The order of the levels of a one-electron model of Ti

In the continuum in three dimensions, H = −½∇² + V(r) in atomic units, with V(r) = −(1 + 21/(1 + 2.6(e^(1.4r) − 1)))/r. The parameters are round model values. A level's label starts with its number of radial nodes plus ℓ + 1. In what order do the bound levels come, as 22 spin-½ particles fill them, and how short a proof does each step have?

Bounds are rounded outwards (lower ones down, upper ones up), and each staircase's heights away from the curve that it bounds, sometimes with an extra margin. Gaps between levels come from the printed numbers.

At a fixed energy ε, w = √r times the radial function obeys w″ = Qw in the variable ln r, with Q = (ℓ + ½)² + 2r²(V − ε). By Sturm's theorem its zeros count the sector's levels below ε, and raising Q can only remove zeros. So a staircase above Q can prove that one level is below ε, and a staircase below Q that the next is above. The table lists consecutive levels from a validated integration, with the running number of states. It then gives the gap to the next level, between the middles of their intervals and relative to the lower one's binding energy, a separating ε, and the fewest steps found for the two staircases, with at most 60 each and round radii.

level | E between | states | gap | ε | steps
1s | −178.0 and −177.9 | 2 | 90% | −66 | 5 + 4
2s | −18.33 and −18.32 | 4 | 17% | −16.2 | 56 + 49
2p | −15.26 and −15.25 | 10 | 89% | −8 | 7 + 6
3s | −1.684 and −1.683 | 12 | 46% | −1.3 | 50 + 23
3p | −0.9127 and −0.9126 | 18 | 81% | −0.4 | 14 + 11
4s | −0.1760 and −0.1759 | 20 | 40% | −0.13 | 22 + 16
4p | −0.1054 and −0.1053 | 26 | 36% | −0.09 | 21 + 15
5s | −0.06788 and −0.06787 | 28 | 14% | −0.061 | 44 + 36
3d | −0.05861 and −0.05860 | 38 | 17% | – | none found
5p | −0.04881 and −0.04880 | 44 | – | – | –
In this model the 22 particles leave four places free in 4p.

Three of these pairs of staircases are written out below. On a step of height ±k², let a be k times its length in ln r. Then y = w′/w becomes k(y + k tanh a)/(k + y tanh a) for +k², and k(y − k tan a)/(k + y tan a) for −k². A finite first step starts w at y = k, and the last step adds a zero if it's entered with y < −k. A wall is an infinitely high step, which starts w at zero or ends the count. Each row gives the radius where a step ends, its height (proved in interval arithmetic), a, the new y and the zeros so far. The proof itself uses unrounded a and y.

For 2p < −8, Q = 2.25 − 2r + 16r² − 210r/(13e^(1.4r) − 8), and a staircase above Q must give at least one zero:
r | height | a | y | zeros
0.061 | 2.26 | – | 1.503 | 0
0.11 | 0.11 | 0.1956 | 0.8358 | 0
0.17 | −1 | 0.4353 | 0.2670 | 0
0.38 | −1.83 | 1.088 | −1.681 | 0
0.56 | 0.41 | 0.2483 | −4.225 | 0
1.05 | 13.25 | 2.288 | 4.809 | 1
∞ | wall | – | – | 1

For 3s > −8, Q = 0.25 − 2r + 16r² − 210r/(13e^(1.4r) − 8), and a staircase below Q must give at most two zeros:
r | height | a | y | zeros
0.0041 | 0.07 | – | 0.2646 | 0
0.0115 | −0.24 | 0.5053 | −0.004938 | 0
0.023 | −0.68 | 0.5716 | −0.5374 | 0
0.044 | −1.4 | 0.7675 | −2.989 | 0
0.73 | −4.3 | 5.825 | −1.148 | 2
∞ | 1.86 | – | k ≈ 1.364 | 2

For 3p < −0.4, Q = 2.25 − 2r + 0.8r² − 210r/(13e^(1.4r) − 8), and a staircase above Q must give at least two zeros:
r | height | a | y | zeros
0.041 | 2.26 | – | 1.503 | 0
0.072 | 0.68 | 0.4643 | 1.039 | 0
0.1 | −0.26 | 0.1675 | 0.7088 | 0
0.13 | −0.96 | 0.2571 | 0.3791 | 0
0.165 | −1.59 | 0.3006 | −0.01078 | 0
0.215 | −2.19 | 0.3917 | −0.6239 | 0
0.32 | −2.86 | 0.6725 | −2.791 | 0
0.96 | −3.75 | 2.127 | 0.09684 | 1
1.2 | −3.07 | 0.3910 | −0.6115 | 1
1.5 | −2.15 | 0.3272 | −1.292 | 1
1.9 | −0.9 | 0.2243 | −2.188 | 1
2.65 | 1.51 | 0.4088 | −5.521 | 1
4.9 | 11.58 | 2.092 | 3.870 | 2
∞ | wall | – | – | 2

For 4s > −0.4, Q = 0.25 − 2r + 0.8r² − 210r/(13e^(1.4r) − 8), and a staircase below Q must give at most three zeros:
r | height | a | y | zeros
0.0032 | 0.11 | – | 0.3317 | 0
0.0084 | −0.11 | 0.3201 | 0.1665 | 0
0.0155 | −0.4 | 0.3874 | −0.08268 | 0
0.026 | −0.8 | 0.4626 | −0.5543 | 0
0.046 | −1.49 | 0.6964 | −2.539 | 0
0.14 | −3.78 | 2.164 | 0.1174 | 1
0.205 | −4.75 | 0.8312 | −2.145 | 1
1.6 | −6.37 | 5.186 | 1.046 | 3
2.35 | −3.85 | 0.7543 | −0.5315 | 3
3.5 | −1.48 | 0.4846 | −1.522 | 3
∞ | 2.62 | – | k ≈ 1.619 | 3

For 4p < −0.09, Q = 2.25 − 2r + 0.18r² − 210r/(13e^(1.4r) − 8), and a staircase above Q must give at least three zeros:
r | height | a | y | zeros
0.054 | 2.26 | – | 1.503 | 0
0.075 | 0.26 | 0.1675 | 1.066 | 0
0.095 | −0.34 | 0.1378 | 0.7860 | 0
0.115 | −0.85 | 0.1761 | 0.5400 | 0
0.14 | −1.29 | 0.2234 | 0.2544 | 0
0.165 | −1.78 | 0.2192 | −0.04108 | 0
0.195 | −2.21 | 0.2483 | −0.4210 | 0
0.24 | −2.64 | 0.3374 | −1.090 | 0
0.47 | −3.16 | 1.195 | 10.11 | 1
0.89 | −4.41 | 1.341 | 0.05298 | 1
1.1 | −4.12 | 0.4300 | −0.8675 | 1
1.4 | −3.68 | 0.4626 | −2.356 | 1
4.2 | −2.84 | 1.851 | 0.5969 | 2
6.5 | −3.15 | 0.7751 | −0.8588 | 2
7.6 | −2.55 | 0.2497 | −1.467 | 2
8.7 | −1.52 | 0.1667 | −2.094 | 2
9.9 | 0.1 | 0.04086 | −2.852 | 2
11.5 | 3.06 | 0.2621 | −4.128 | 2
14 | 9.54 | 0.6076 | −8.919 | 2
20.5 | 36.9 | 2.317 | 6.731 | 3
∞ | wall | – | – | 3

For 5s > −0.09, Q = 0.25 − 2r + 0.18r² − 210r/(13e^(1.4r) − 8), and a staircase below Q must give at most four zeros:
r | height | a | y | zeros
0.0032 | 0.11 | – | 0.3317 | 0
0.0074 | −0.07 | 0.2218 | 0.2121 | 0
0.0125 | −0.28 | 0.2774 | 0.05509 | 0
0.0185 | −0.52 | 0.2827 | −0.1510 | 0
0.026 | −0.8 | 0.3044 | −0.4562 | 0
0.037 | −1.19 | 0.3849 | −1.081 | 0
0.055 | −1.78 | 0.5289 | −3.536 | 0
0.15 | −3.97 | 1.999 | 0.1696 | 1
0.22 | −4.95 | 0.8521 | −2.184 | 1
1.65 | −6.6 | 5.176 | 1.093 | 3
8.1 | −5.38 | 3.691 | −0.2526 | 4
10 | −4.15 | 0.4293 | −1.256 | 4
12 | −1.76 | 0.2419 | −2.066 | 4
15 | 2.16 | 0.3280 | −2.886 | 4
∞ | 10.74 | – | k ≈ 3.277 | 4